Free energy of the Ising model with couplings of both signs in a field on the checkerboard lattice with two types of bond

The infinite checkerboard lattice has sites A and B in each cell (x,y). With a bare letter meaning cell 0, the bonds of type 1 are the translates of A–B, A–B(1,0), A–B(0,−1) and A–B(1,−1); those of type 2 are the translates of A–A(1,0) and B–B(0,1). Each site has a spin + or −, and δᵢⱼ is 1 for equal spins and 0 otherwise, while uᵢ is 1 for + and 0 for −. The Boltzmann weight has a factor (6/5)^δᵢⱼ for each bond of type 1, (1/2)^δᵢⱼ for each bond of type 2 and 3^uᵢ for each site. Up to a shift of the energy's zero, that is H = −ΣJσᵢσⱼ − hΣσᵢ with βJ₁ = 0.091, βJ₂ = −0.347 and βh = 0.549. Z sums these weights on a box of N sites with free boundaries. Bound p = lim (ln Z)/N, which is −βf per site.

Bounds are rounded outwards (lower ones down, upper ones up). Gaps and percentages come from the printed numbers.

Give the states +, − independent probabilities (7/10, 3/10) on every site. By Gibbs–Bogoliubov, p is at least any state's entropy plus its mean log weight, here 0.6109 + (29/25) ln(6/5) + (29/50) ln(1/2) + (7/10) ln 3, so p ≥ 1.1893.

Order the sites by y, then x, then letter, and write the weight as a product of one factor W per site, which depends on that site and on a few earlier ones, its shield. Summing over the last site turns its W into a number R(shield), and so on backwards, so each site multiplies Z by between min R and max R. Moving a positive factor from some sites in one W to their translates in another leaves p unchanged, and can make R more even. Each site is numbered 0, and its shield 1, 2, … is the first k of its list.
A: A(−1,0), B(1,−1), B(0,−1), B(2,−1), B(3,−1), B(4,−1), B(−1,0), B(5,−1), B(−2,0), B(6,−1), B(−3,0)
B: A, A(−1,0), B(0,−1), B(−1,0), B(−2,0), B(1,−1), B(2,−1), B(−3,0), B(3,−1), B(−4,0), B(4,−1)

With nothing moved, only the sites that interact with site 0 matter.
A: W = (6/5)^(δ₀₂ + δ₀₃) · (1/2)^δ₀₁ · 3^u₀, so R(+++) = 54/25 + 1 = 79/25, R(++−) = R(+−+) = 9/5 + 6/5 = 3, R(+−−) = 3/2 + 36/25 = 147/50, R(−++) = 108/25 + 1/2 = 241/50, R(−+−) = R(−−+) = 18/5 + 3/5 = 21/5, R(−−−) = 3 + 18/25 = 93/25.
B: W = (6/5)^(δ₀₁ + δ₀₂) · (1/2)^δ₀₃ · 3^u₀, so R(+++) = 54/25 + 1 = 79/25, R(++−) = 108/25 + 1/2 = 241/50, R(+−+) = R(−++) = 9/5 + 6/5 = 3, R(+−−) = R(−+−) = 18/5 + 3/5 = 21/5, R(−−+) = 3/2 + 36/25 = 147/50, R(−−−) = 3 + 18/25 = 93/25.
Hence 147/50 × 147/50 ≤ e^(2p) ≤ 241/50 × 241/50, and 1.078 ≤ p ≤ 1.573.

At k = 3, move factors from 1,3 of A to 0,2 of A; 1,3 of B to 0,3 of A; 2,3 of B to 0,2 of A; 1 of A to 0 of A; 2 of B to 0 of A and 3 of B to 0 of B.
A: W = (6/5)^(δ₀₂ + δ₀₃) · (1/2)^δ₀₁ · 3^u₀ · (17/18)^(δ₀₂ − δ₁₃) · (20/21)^δ₀₃ · (15/16)^(−u₀ + δ₀₂) · (16/21)^(u₀ − u₁), so R(+++) = 3.447, R(++−) = 3.200, R(+−+) = 3.413, R(+−−) = 1.600 + 1.594 = 3.194, R(−++) = 2.961 + 0.500 = 3.461, R(−+−) = 3.348, R(−−+) = 3.318, R(−−−) = 3.224.
B: W = (6/5)^(δ₀₁ + δ₀₂) · (1/2)^δ₀₃ · 3^u₀ · (21/20)^δ₁₃ · (16/15)^(−u₂ + δ₂₃) · (7/9)^(u₀ − u₃), so R(+++) = 3.618, R(++−) = 3.619, R(+−+) = 3.510, R(+−−) = 2.987 + 0.640 = 3.627, R(−++) = 1.800 + 1.543 = 3.343, R(−+−) = 3.347, R(−−+) = 3.351, R(−−−) = 3.420.
Hence, rounding outwards, 3.193 × 3.342 ≤ e^(2p) ≤ 3.461 × 3.627, and 1.183 ≤ p ≤ 1.265.

Next, arbitrary moved factors are optimized for each side separately, the lower one by a local search. The upper bound is then the Markov entropy decomposition, which replaces the entropy per site by that of a site given its shield. Gaps are relative to Δ = p − 1.0782, the gain over uniformly random states, which is 0.156 at the midpoint of the best bounds.
k | shield states | p ≥ | p ≤ | gap/Δ | time
3 | 16 | 1.2277 | 1.2370 | 6.0% | 0.1 s
4 | 32 | 1.2325 | 1.2349 | 1.5% | 0.1 s
5 | 64 | 1.2330 | 1.2342 | 0.77% | 0.2 s
6 | 128 | 1.23355 | 1.23387 | 0.21% | 0.2 s
7 | 256 | 1.23360 | 1.23381 | 0.13% | 0.4 s
8 | 512 | 1.233656 | 1.233740 | 0.054% | 0.5 s
9 | 1,024 | 1.233673 | 1.233727 | 0.035% | 1 s
10 | 2,048 | 1.233690 | 1.233713 | 0.015% | 4 s
11 | 4,096 | 1.233694 | 1.233709 | 0.0096% | 38 s

Adding B(2,−1) for A and B(−1,0) for B at k = 4 divides the gap by 3.9, while adding B(−3,0) for A and B(4,−1) for B at k = 11 removes 35% of it. The Bethe approximation, 1.2368, lies 2.0% of Δ above the best upper bound. At k = 8, the upper bound is 1.573 with nothing moved, 1.2679 with one-site factors, 1.234069 with pairs, 1.233743 with triples and 1.233740 with four-site factors, as with all factors.

The local distribution that attains the k = 11 upper bound has, uncertified, ⟨δᵢⱼ⟩ = 0.577 on type 1, ⟨δᵢⱼ⟩ = 0.443 on type 2 and ⟨uᵢ⟩ = 0.670, against 0.580, 0.580 and 0.700 in the product state. With the weight 3^(uᵢ) changed to w^(uᵢ), the bounds on p are these.
w | product state ≥ | k = 8 ≥ | k = 8 ≤
3/2 | 0.746 | 0.80673 | 0.80691
2 | 0.920 | 0.97485 | 0.97499
5/2 | 1.064 | 1.11410 | 1.11421
3 | 1.189 | 1.233656 | 1.233740
4 | 1.396 | 1.432853 | 1.432905
5 | 1.566 | 1.596154 | 1.596189
8 | 1.946 | 1.964079 | 1.964092